A strict-correlation bound on the ground state of four electrons hopping on 8 sites of a triangular lattice

A finite lattice model has four spin-polarized electrons, at most one per site. Along two unit vectors at 60°, the sites are A (2,0), B (3,0), C (0,1), D (2,1), E (0,2), F (1,2), G (2,2), H (1,3):

     A B
  C   D
   E F G
      H

The Coulomb pair energy 60/r is rounded to w = 60, 35, 30, 23 at squared distances r² = 1, 3, 4, 7. An attraction −w to each of A, F and G (−90 on the site itself) gives the rounded site energies v = A −155, B −125, C −93, D −180, E −120, F −185, G −180, H −143. With n_i counting the particles on site i, the Hamiltonian is Ĥ = T + Σ v_i n_i + W, where W is the total repulsion and T hops with amplitude −t = −20 along the bonds AB, AD, BD, CE, DF, DG, EF, FG, FH, GH. E₀ is its lowest eigenvalue.

Bounds are rounded outwards (lower ones down, upper ones up). Gaps come from the printed numbers.

The pair energies are
   B  C  D  E  F  G  H
A 60 35 60 30 35 30 23
B    23 60 23 30 35 23
C       30 60 35 23 23
D          35 60 60 35
E             60 30 35
F                60 60
G                   60

Upper bounds. Without hopping, a best configuration (list of occupied sites) is ABFG, with repulsion 60 + 35 + 30 + 30 + 35 + 60 = 250 and site energy −645, so E₀ ≤ −395. A trial vector from diagonalizing 70 states gives E₀ ≤ −469.87, with ⟨n⟩ = A 0.69, B 0.23, C 0.27, D 0.48, E 0.57, F 0.37, G 0.63, H 0.76. Gaps are relative to the 74.87 that hopping gains.

Lower bounds. For any potential u, Ĥ = (T + Σ (v_i + u_i) n_i) + (W − Σ u_i n_i). The first part describes free fermions, and is at least the sum of its lowest filled levels, which are rounded down here. The second is classical, and is at least its minimum over the 70 configurations.
1. Take u = 0. The filled levels sum to −232.79 − 188.83 − 166.62 − 144.99 = −733.23. The classical minimum is 187, at ABCH (tied with BCEH and BCGH). So E₀ ≥ −546.23 (gap 102%).
2. Take u = −v, which leaves bare hopping. The filled levels sum to −58.71 − 32.37 − 20.00 + 9.25 = −101.83. The classical minimum is 250 − 645 = −395, at ABFG (tied with ACFG, ADFG, AEFG and AFGH). So E₀ ≥ −496.83 (gap 36%).
3. Take the mean field of the trial occupations, Σ_{j≠i} w_ij ⟨n_j⟩, rounded and shifted: u = (0, 22, 5, 52, 9, 69, 31, 6). The filled levels sum to −191.84 − 168.93 − 131.09 − 128.51 = −620.37. The classical minimum is 206 − 127 = 79, at BCFG. So E₀ ≥ −541.37 (gap 95%).
4. Maximize over u, which is Kohn–Sham theory with the strictly correlated functional, and round: u = (41, 29, 0, 78, 19, 74, 68, 45). The filled levels sum to −165.43 − 137.72 − 119.65 − 92.15 = −514.95. The classical minimum is 218 − 183 = 35, at ACFG (tied with ADEH, ADFH, AEGH and BCFG). So E₀ ≥ −479.95 (gap 13%).

Before u is rounded, mixtures of the free ground states and of the classical minima share one density, A 0.74, B 0.26, C 0.31, D 0.56, E 0.58, F 0.42, G 0.44, H 0.69 (uncertified). The gap of 10.08 has two sources: the trial vector lies 1.92 above step 4's sum of levels and 8.16 above its classical minimum. Eight of the vector's likeliest configurations are
configuration | repulsion W | Σu | W − Σu above its minimum | probability
AEGH | 30 + 30 + 23 + 30 + 35 + 60 = 208 | 173 | 0 | 0.158
ADEH | 60 + 30 + 23 + 35 + 35 + 35 = 218 | 183 | 0 | 0.116
ACGH | 35 + 30 + 23 + 23 + 23 + 60 = 194 | 154 | 5 | 0.065
AFGH | 35 + 30 + 23 + 60 + 60 + 60 = 268 | 228 | 5 | 0.055
BEGH | 23 + 35 + 23 + 30 + 35 + 60 = 206 | 161 | 10 | 0.055
DEGH | 35 + 60 + 35 + 30 + 35 + 60 = 255 | 210 | 10 | 0.043
ADFH | 60 + 35 + 23 + 60 + 35 + 60 = 273 | 238 | 0 | 0.041
ACDH | 35 + 60 + 23 + 30 + 23 + 35 = 206 | 164 | 7 | 0.041

Changing the hopping, with u optimized anew and each gap relative to that hopping's gain:
t | E₀ ≥, with u = 0 | E₀ ≥, best u | E₀ ≤ | gap
1 | −513.2 | −396.837 | −396.444 | 27%
3 | −514.0 | −403.00 | −401.02 | 33%
10 | −522.6 | −432.14 | −425.12 | 23%
20 | −546.3 | −479.95 | −469.87 | 13%
30 | −580.1 | −528.90 | −518.13 | 8.7%
100 | −910.7 | −880.26 | −868.78 | 2.4%